Quantum Max Cut on a pentagonal trapezohedron

On 12 qubits, hᵢⱼ = (1 − SWAPᵢⱼ)/2 projects on a singlet. Bound the top eigenvalue λ of Σ hᵢⱼ over the 20 edges 1–2, 1–10, 1–11, 2–3, 2–12, 3–4, 3–11, 4–5, 4–12, 5–6, 5–11, 6–7, 6–12, 7–8, 7–11, 8–9, 8–12, 9–10, 9–11, 10–12.

Bounds are rounded outwards (lower ones down, upper ones up). Percentages come from the printed bounds, and the share of λ that the cut achieves is rounded down.

Any state's score bounds λ from below. A maximum cut, {1,3,5,7,9,12} | {2,4,6,8,10,11}, takes every edge, and scores 20/2 as a product state. Singlets on the matching 1–10, 2–12, 3–11, 4–5, 6–7, 8–9 leave 1/4 on the other edges, and score 6 + 14/4 = 9.5.

From above, a star of d edges has Σh ≤ (d+1)/2, so the positive parts of 2⟨h⟩ − 1 form a fractional matching. Its dual, yᵢ + yⱼ ≥ 1 with y = 1 on {2,4,6,8,10,11} (0 elsewhere), gives λ ≤ (20 + 6)/2 = 13.

Squares of Hermitian operators are nonnegative, and expand by h² = h and {hᵢⱼ, hᵢₖ} = (hᵢⱼ + hᵢₖ − hⱼₖ)/2. Images are under the 20 symmetries generated by (2 10)(3 9)(4 8)(5 7) and (1 2 3 4 5 6 7 8 9 10)(11 12).
  (9 − 5(h₁,₂ + h₁,₁₀) − 4h₁,₁₁)² = 81 − 42.5(h₁,₂ + h₁,₁₀) − 36h₁,₁₁ − 12.5h₂,₁₀ − 10(h₂,₁₁ + h₁₀,₁₁), weight 3, 10 images
  (3 − (h₁,₁₁ + h₃,₁₁ + h₅,₁₁ + h₇,₁₁ + h₉,₁₁))² = 9 − 3(h₁,₁₁ + h₃,₁₁ + h₅,₁₁ + h₇,₁₁ + h₉,₁₁) − 0.5(h₁,₃ + h₁,₅ + h₁,₇ + h₁,₉ + h₃,₅ + h₃,₇ + h₃,₉ + h₅,₇ + h₅,₉ + h₇,₉), weight 49, 2 images
The weighted sum is ≥ 0, with constant 10×3×81 + 2×49×9 = 3312. Dropping non-edges, each coefficient of −h should reach 255:
  10 edges like 1–2: 2×3×42.5 = 255
  10 edges like 1–11: 3×36 + 49×3 = 255
So λ ≤ 3312/255 < 12.9883.

Diagonalization certifies 12.45221 ≤ λ ≤ 12.45222. Measured from the lower end, the stars are 4.4% off and these squares 4.3%. At level k of a hierarchy, a semidefinite program finds the best sum of squares of degree-k polynomials in Paulis or swaps:
  Pauli level 1 (8 moments): λ ≤ 20.0001, 61% off
  swap level 1 (107 moments): λ ≤ 12.5690, 0.94% off
  Pauli level 2 (107 moments, 0.1 s): λ ≤ 12.5084, 0.45% off
  swap level 1 plus products of two edges (495 moments, 1 s): λ ≤ 12.45222, <0.001% off

Uncertified ⟨h⟩ at swap level 1 (in brackets, the top eigenstate), for one edge of each symmetry class: 0.68 (0.67) on 1–2, 0.58 (0.58) on 1–11.

Total spin 6 scores 0. For each lower total spin S, the top eigenvalue, and its bound from swap level 1 with ⟨hS²⟩ = S(S+1)⟨h⟩ imposed:
  S = 5, irrep [11,1], dimension 12 − 1 = 11: x/2 ≈ 3.618, where x² − 10x + 20 = 0; bound 3.619
  S = 4, irrep [10,2], dimension 66 − 12 = 54: 6.779; bound 6.921
  S = 3, irrep [9,3], dimension 220 − 66 = 154: 8.960; bound 9.224
  S = 2, irrep [8,4], dimension 495 − 220 = 275: 10.676; bound 10.942
  S = 1, irrep [7,5], dimension 792 − 495 = 297: 11.856; bound 12.034
  S = 0, irrep [6,6], dimension 924 − 792 = 132: 12.452; bound 12.569
Only S = 0 has a bound reaching λ.

By the printed squares alone, the cut achieves 10/12.9883 ≥ 76.9% of λ.